A donor with mass ratio 5 in a magnetic field of 1, odd in z: a lower bound from the local energy, built term by term

An electron moves at distance r from a charge 1 fixed at the origin, and at distance ρ from the z axis. Its mass is 5 along z and 1 across, so throughout, the z terms of ∇² and of products of gradients are divided by 5. A magnetic field of strength 1 is parallel to z. In the symmetric gauge, and with spin left out, it adds 1²/8 times the squared distance from the axis. E is the lowest level with angular momentum 0 about the z axis that is odd in z. In the crystal's effective atomic units
  H = −∇²/2 + V, with V = ρ²/8 − 1/r.
A large variational calculation gives E ≈ −0.048093 (computed), and the continuum for this symmetry starts at 0.5. The task is to prove a lower bound without a basis set.

The configurations are 0 ≤ ρ ≤ r. The lowest state is unique and has no nodes beyond those that its symmetry forces, so it is χ times a function of r and ρ, where χ = z. As ∇²χ = 0, ∇²(χf) = χΔf, where Δf = ∇²f + 2∇χ·∇f/χ. Then
  |∇r|² = 1/5 + 4ρ²/(5r²), |∇ρ|² = 1, ∇r·∇ρ = ρ/r, Δr = 12/(5r) − 4ρ²/(5r³), Δρ = 1/ρ.

The local energy of φ = χ exp(−S) is
  W = Hφ/φ = V + ΔS/2 − |∇S|²/2.
For any state ψ of this form, integration by parts gives ⟨ψ|H − W|ψ⟩ = ∫|∇ψ − ψ∇φ/φ|²/2 ≥ 0, so E ≥ inf W (Barta's inequality). Here S must be finite inside the region. It may have cusps, but no kink across a surface, which would add a delta function to W. W is concave in the coefficients of S, so optimizing them is a convex problem with one constraint for each configuration, and only a few constraints are active. Adding a multiple of f to S changes W at the rate Δf/2 − ∇S·∇f. It can raise the best bound by at most its coefficient times the sum of these rates, weighted by the active constraints' Lagrange multipliers. Limits are for ε → 0⁺. Where W diverges, the constraint is that its leading coefficient is not negative, and the rates are those of that coefficient. The rates use the printed coefficients. Multipliers and optimized values are only computed. The multipliers add up to 1, apart from those where W diverges, and negligible ones are left out. “Proved” means that W ≥ the bound, with its denominators cleared, was verified rigorously for all configurations by Bernstein subdivision. Proved bounds are rounded down, and the gaps and their percentages come from the bounds and E as printed.

Start with S = αr, for which
  W = (6α − 5)/(5r) − 2αρ²/(5r³) − α²/10 − 2α²ρ²/(5r²) + ρ²/8.
With α = 1.3, E ≥ −0.74 is proved, which leaves a gap of 0.69 to the computed E.
At the optimum, the active constraint is:
  (1) r = 0.61, ρ = 0.61 (perpendicular to the axis): multiplier 1
Constraint (1) lies on r = ρ, where
  W = (4α − 5)/(5ρ) − α²/2 + ρ²/8.

Each new term comes from a scan of simple ones, with constants sized from the variational wave function. Every candidate in turn is added, with all the coefficients roughly optimized, and one is picked by how much of the gap it closes, with a penalty for a long Δf. The other candidates shown are sampled afterwards, favouring those that gain, but leaving out any that beat it or nearly tie. Pairs of the candidates shown are tried too, though some may be skipped. A pair is kept only if it looks clearly better than those tried that include the term picked and have no tiny coefficient. The search also tries dropping a term that it added earlier, or changing any constant in it. These tries are reported only when they are adopted.

Round 1. About 60 candidates are tried for a term βf, including these:
  f = ln(5 + r), Δf = 12/(5r(5 + r)) − 4ρ²/(5r³(5 + r)) − 1/(5(5 + r)²) − 4ρ²/(5r²(5 + r)²).
  f = ρ³/(0.5 + r)², Δf = 9ρ/(0.5 + r)² − 84ρ³/(5r(0.5 + r)³) + 8ρ⁵/(5r³(0.5 + r)³) + 24ρ⁵/(5r²(0.5 + r)⁴) + 6ρ³/(5(0.5 + r)⁴).
  f = ln(1 + r² − ρ²), Δf = 2(3 + r² − ρ²)/(5(1 + r² − ρ²)²).
  f = ρ²/(0.3 + ρ), Δf = 4/(0.3 + ρ) − 5ρ/(0.3 + ρ)² + 2ρ²/(0.3 + ρ)³.
  f = ρ⁶/r⁵, Δf = 36ρ⁴/r⁵ − 66ρ⁶/r⁷ + 28ρ⁸/r⁹.
  f = ρ³/r², Δf = 9ρ/r² − 78ρ³/(5r⁴) + 32ρ⁵/(5r⁶).
With all the coefficients optimized again:
  f | rate at (1) | best β | bound
  ln(5 + r) | −0.014 | −4.4 | −0.67
  ρ³/(0.5 + r)² | −0.14 | −1.6 | −0.57
  ln(1 + r² − ρ²) | 0.6 | 0.85 | −0.26
  ρ²/(0.3 + ρ) | −0.31 | −0.078 | −0.71
  ρ⁶/r⁵ | −2.9 | −0.19 | −0.36
  ρ³/r² | −1.5 | −0.41 | −0.23
Keep ρ³/r², so that S = αr + βρ³/r².
With β = −0.41 and α = 1.5, E ≥ −0.231 is proved, which leaves a gap of 0.18.
At the optimum, the active constraints are:
  (1) r = 1/ε, ρ = 0 (far away, along the axis): W → −α²/10, multiplier 0.39
  (2) r = 0.92, ρ = 0.57 (at 38° to the axis): multiplier 0.34
  (3) r = 1, ρ = 1 (perpendicular to the axis): W = −α²/2 − αβ − β²/2 + 4α/5 − β/10 − 7/8, multiplier 0.27

Round 2. About 60 candidates are tried for a term γf, including these:
  f = ρ³/(5 + r)², Δf = 9ρ/(5 + r)² − 84ρ³/(5r(5 + r)³) + 8ρ⁵/(5r³(5 + r)³) + 24ρ⁵/(5r²(5 + r)⁴) + 6ρ³/(5(5 + r)⁴).
  f = rρ²/(10 + r²), Δf = 4r/(10 + r²) + 32ρ²/(5r(10 + r²)) − 4ρ⁴/(5r³(10 + r²)) − 14rρ²/(10 + r²)² − 16ρ⁴/(5r(10 + r²)²) + 8r³ρ²/(5(10 + r²)³) + 32rρ⁴/(5(10 + r²)³).
  f = ρ⁴/(3 + r²), Δf = 16ρ²/(3 + r²) − 106ρ⁴/(5(3 + r²)²) + 8r²ρ⁴/(5(3 + r²)³) + 32ρ⁶/(5(3 + r²)³).
  f = r²ρ²/(10 + r²), Δf = 4(100r² + 330ρ² + 20r⁴ + 29r²ρ² − 16ρ⁴ + r⁶)/(10 + r²)³.
  f = r²/(10 + r²), Δf = 4(130 + 9r² − 16ρ²)/(10 + r²)³.
  f = ρ³/(2 + r), Δf = 9ρ/(2 + r) − 42ρ³/(5r(2 + r)²) + 4ρ⁵/(5r³(2 + r)²) + 8ρ⁵/(5r²(2 + r)³) + 2ρ³/(5(2 + r)³).
  f = ρ³/(5 + r), Δf = 9ρ/(5 + r) − 42ρ³/(5r(5 + r)²) + 4ρ⁵/(5r³(5 + r)²) + 8ρ⁵/(5r²(5 + r)³) + 2ρ³/(5(5 + r)³).
With all the coefficients optimized again:
  f | rates at (1), (2), (3) | weighted sum | best γ | bound
  ρ³/(5 + r)² | 0, 0.051, 0.011 | 0.020 | 1.3 | −0.212
  rρ²/(10 + r²) | 0, 0.18, 0.089 | 0.085 | 0.41 | −0.206
  ρ⁴/(3 + r²) | 0, 0.50, 0.45 | 0.29 | 0.097 | −0.208
  r²ρ²/(10 + r²) | 2, 0.25, 0.32 | 0.95 | 0.16 | −0.169
  r²/(10 + r²) | 0, 0.12, 0.0047 | 0.042 | 0.49 | −0.208
  ρ³/(2 + r) | 0, 0.61, 0.15 | 0.25 | 0.11 | −0.211
  ρ³/(5 + r) | 0, 0.32, 0.13 | 0.14 | 0.24 | −0.207
Keep r²ρ²/(10 + r²), so that S = αr + βρ³/r² + γr²ρ²/(10 + r²).
With γ = 0.16, β = −0.48 and α = 1.66, E ≥ −0.17 is proved, which leaves a gap of 0.12.
At the optimum, the active constraints are:
  (1) r = 0.98, ρ = 0.59 (at 37° to the axis): multiplier 0.61
  (2) r = 1.3, ρ = 1.3 (perpendicular to the axis): multiplier 0.36
  (3) r = 3.2, ρ = 3.2 (perpendicular to the axis): multiplier 0.03

Round 3. About 60 candidates are tried for a term δf, including these:
  f = r²ρ²/(3 + r²), Δf = 4r²/(3 + r²) + 66ρ²/(5(3 + r²)) − 74r²ρ²/(5(3 + r²)²) − 32ρ⁴/(5(3 + r²)²) + 8r⁴ρ²/(5(3 + r²)³) + 32r²ρ⁴/(5(3 + r²)³).
  f = ln(0.5 + ρ²), Δf = 8/(1 + 2ρ²)².
  f = ln(1 + r² − ρ²).
  f = ρ⁴/(5 + r)³, Δf = 16ρ²/(5 + r)³ − 156ρ⁴/(5r(5 + r)⁴) + 12ρ⁶/(5r³(5 + r)⁴) + 48ρ⁶/(5r²(5 + r)⁵) + 12ρ⁴/(5(5 + r)⁵).
  f = ln(0.5 + r² − ρ²), Δf = 6/(5(0.5 + r² − ρ²)) − 4r²/(5(0.5 + r² − ρ²)²) + 4ρ²/(5(0.5 + r² − ρ²)²).
  f = ρ², Δf = 4.
With all the coefficients optimized again:
  f | rates at (1), (2), (3) | weighted sum | best δ | bound
  r²ρ²/(3 + r²) | 0.63, −0.074, −9.7 | 0.067 | no gain (meaning under about 1% of what is left to gain)
  ln(0.5 + ρ²) | 0.52, −1.3, −1.2 | −0.19 | −0.047 | −0.164
  ln(1 + r² − ρ²) | −0.013, 0.6, 0.6 | 0.23 | 0.40 | −0.128
  ρ⁴/(5 + r)³ | 0.0094, −0.0027, −0.27 | −0.0033 | −2.4 | −0.164
  ln(0.5 + r² − ρ²) | −0.081, 1.2, 1.2 | 0.42 | 0.14 | −0.134
  ρ² | 1.26, −1.36, −10.5 | −0.036 | no gain
Keep ln(1 + r² − ρ²), so that S = αr + βρ³/r² + γr²ρ²/(10 + r²) + δ ln(1 + r² − ρ²).
With δ = 0.4, γ = 0.17, β = −0.24 and α = 1.37, E ≥ −0.13 is proved, which leaves a gap of 0.082.
At the optimum, the active constraints are:
  (1) r = 1.3, ρ = 0.88 (at 43° to the axis): multiplier 0.85
  (2) r = 0.67, ρ = 0.67 (perpendicular to the axis): multiplier 0.12
  (3) r = 4, ρ = 3.9 (at 77° to the axis): multiplier 0.03

Round 4. Try other constants in the term r²ρ²/(10 + r²), written as r²ρ²/(k + r²):
  k = 2: −0.107
  k = 5: −0.113
  k = 30: −0.157
  k = 50: −0.167
Keep k = 2, so that S = αr + βρ³/r² + γr²ρ²/(2 + r²) + δ ln(1 + r² − ρ²).
With δ = 0.4, γ = 0.13, β = −0.26 and α = 1.262, E ≥ −0.108 is proved, which leaves a gap of 0.060.
At the optimum, the active constraints are:
  (1) r = 1.16, ρ = 0.72 (at 38° to the axis): multiplier 0.67
  (2) r = 2.03, ρ = 1.86 (at 66° to the axis): multiplier 0.28
  (3) r = 0.35, ρ = 0.35 (perpendicular to the axis): multiplier 0.05

Round 5. About 60 candidates are tried for a term ηf, including these:
  f = r²ρ²/(10 + r²).
  f = ρ²/(r(5 + r)), Δf = 4/(r(5 + r)) − 6ρ²/(r³(5 + r)) + 12ρ⁴/(5r⁵(5 + r)) − 6ρ²/(r²(5 + r)²) + 12ρ⁴/(5r⁴(5 + r)²) + 2ρ²/(5r(5 + r)³) + 8ρ⁴/(5r³(5 + r)³).
  f = ln(10 + r²), Δf = 26/(5(10 + r²)) − 4r²/(5(10 + r²)²) − 16ρ²/(5(10 + r²)²).
  f = ρ³/r, Δf = 9ρ/r − 8ρ³/r³ + 12ρ⁵/(5r⁵).
With all the coefficients optimized again:
  f | rates at (1), (2), (3) | weighted sum | best η | bound
  r²ρ²/(10 + r²) | 0.32, −0.73, 0.085 | 0.014 | no gain
  ρ²/(r(5 + r)) | 0.034, −0.15, −0.13 | −0.026 | −1.0 | −0.090
  ln(10 + r²) | 0.0874, −0.215, 0.184 | 0.0076 | no gain
  ρ³/r | 1.25, −2.77, 0.991 | 0.11 | 0.014 | −0.106
Keep ρ²/(r(5 + r)), so that S = αr + βρ³/r² + γr²ρ²/(2 + r²) + δ ln(1 + r² − ρ²) + ηρ²/(r(5 + r)).
With η = −1, δ = 0.4, γ = 0.09, β = −0.126 and α = 1.312, E ≥ −0.091 is proved, which leaves a gap of 0.043.

In all, S = 1.312r − 0.126ρ³/r² + 0.09r²ρ²/(2 + r²) + 0.4 ln(1 + r² − ρ²) − ρ²/(r(5 + r))
gives E ≥ −0.091. The gap is 6.2% of the first one, and 7.8% of the binding energy. Optimized, all the terms give −0.090, and leaving out one that was added earlier would give:
  without ρ³/r²: −0.123
  without r²ρ²/(2 + r²): −0.163
  without ln(1 + r² − ρ²): −0.173